Ground state of a quantum tree with six Dirichlet ends

The wires are AB, DF, EG, EH, FI, AO, DO, FO of length 1; AC, BD, BE, IJ, GO, GO, IO of length 2. On each, the Hamiltonian is −d²/dx². At an end marked O, ψ = 0. At the vertices A to J, ψ is continuous and its outgoing slopes add up to zero. Bound the lowest level λ₁.

Bounds are rounded outwards (lower ones down, upper ones up), and the tabulated energies are rounded up. Gaps come from the printed bounds.

The total length is 22, and cutting AC, EH or IJ would isolate a part from O, so rearrangement onto an interval with one free end gives λ₁ ≥ π²/1936 ≥ 0.00509.

The torsion function w solves −w″ = 1. Its vertex values, named after the vertices, obey Σ(own − neighbour's)/ℓ = Σℓ/2, summed over a vertex's wires, of lengths ℓ:

5A − 2B − C = 4
−2A + 4B − D − E = 5
−A + C = 2
−B + 5D − 2F = 4
−B + 5E − 2G − 2H = 4
−2D + 6F − 2I = 3
−2E + 4G = 5
−2E + 2H = 1
−2F + 4I − J = 5
−I + J = 2

So (A, B, C, D, E, F, G, H, I, J) = (2353, 3134, 3401, 1678, 3532, 1580, 2421, 3794, 2276, 3324)/524.

wire | ℓ | w, with x from the first end | maximum | ∫w | ∫w²
AB | 1 | 2353/524 + 1043x/524 − x²/2 | 5.981 at B | 5.319 | 28.48
AC | 2 | 2353/524 + 2x − x²/2 | 6.490 at C | 11.648 | 68.54
BD | 2 | 1567/262 − 51x/131 − x²/2 | 5.981 at B | 9.850 | 49.84
BE | 2 | 1567/262 + 723x/524 − x²/2 | 6.933 at x = 723/524 | 13.388 | 89.76
DF | 1 | 839/262 + 41x/131 − x²/2 | 3.251 at x = 41/131 | 3.192 | 10.19
EG | 1 | 883/131 − 849x/524 − x²/2 | 6.740 at E | 5.764 | 33.60
EH | 1 | 883/131 + x − x²/2 | 7.240 at H | 7.074 | 50.06
FI | 1 | 395/131 + 479x/262 − x²/2 | 4.344 at I | 3.763 | 14.31
IJ | 2 | 569/131 + 2x − x²/2 | 6.344 at J | 11.354 | 65.16
AO | 1 | 2353/524 − 2091x/524 − x²/2 | 4.490 at A | 2.329 | 7.10
DO | 1 | 839/262 − 354x/131 − x²/2 | 3.202 at D | 1.684 | 3.69
FO | 1 | 395/131 − 659x/262 − x²/2 | 3.015 at F | 1.591 | 3.29
GO | 2 | 2421/524 − 1373x/1048 − x²/2 | 4.620 at G | 5.287 | 17.58
GO | 2 | 2421/524 − 1373x/1048 − x²/2 | 4.620 at G | 5.287 | 17.58
IO | 2 | 569/131 − 307x/262 − x²/2 | 4.344 at I | 5.010 | 15.74

For a positive function, the least value of −w″/w is a lower bound (Barta), so λ₁ ≥ 1/max w ≥ 0.1381. As a trial state, w gives λ₁ ≤ ∫w/∫w² ≈ 92.54/474.9, at most 0.1949.

Grounding one more vertex (ψ = 0 there) gives a lowest level of at most λ₂. The new torsion function peaks at 6.153 for A, 172/29 for B, 6.712 for C, 33/5 for D, 247/40 for E, 321/46 for F, 6.256 for G, 6.244 for H, 7.093 for I and 7.174 for J. With B grounded it has A = 3/2, C = 7/2, D = 51/29, E = 15/4, F = 139/58, G = 25/8, H = 17/4, I = 114/29, J = 172/29 and peaks at J, so Barta gives λ₂ ≥ 0.168.

With more digits, the energy of w is 92.5385/474.929 ≈ 0.194847, and its variance is 22/474.929 − 0.194847² ≈ 0.008357. Temple's inequality needs λ₂ above that energy, so 0.168 is of no use with w. Each further step solves −v″ = w and replaces w by v. The table gives its energy and variance, and Temple's bound both with λ₂ ≥ 0.168 and with λ₂ ≥ 0.248, which an exact count of levels proves.

step | upper | variance | lower, with 0.168 | with 0.248 | smaller gap/upper | time so far
1 | 0.19485 | 0.008357 | no bound | 0.0376 | 81% | <1 ms
2 | 0.1889 | 0.000244 | no bound | 0.1847 | 2.2% | 2 ms
3 | 0.1879 | 7.83×10⁻⁵ | no bound | 0.1865 | 0.75% | 5 ms
4 | 0.18731 | 4.3×10⁻⁵ | no bound | 0.18660 | 0.38% | 7 ms

With the bound on λ₂ at 1.32 times the last energy, this converges slowly. On a wire of length ℓ, a solution of energy k² is fixed by its end values, which allows an exact count. The number of levels below k² is Σ⌊kℓ/π⌋ plus the number of negative Gaussian pivots of the vertex matrix with diagonal Σ cot kℓ and off-diagonals −1/sin kℓ.

Here every kℓ is below π, so only the pivots count.

k | pivots, A to J | count
0.4319 | 5.19, 2.78, 0.390, 4.36, 4.20, 5.15, 2.51, 0.048, 2.04, 0.0072 | 0
0.432 | 5.19, 2.78, 0.389, 4.36, 4.20, 5.15, 2.51, 0.047, 2.02, −0.0011 | 1

The count alone gives 0.186537 ≤ λ₁ ≤ 0.186624. The iteration's best lower bound is sharper, so in all 0.18660 ≤ λ₁ ≤ 0.186624.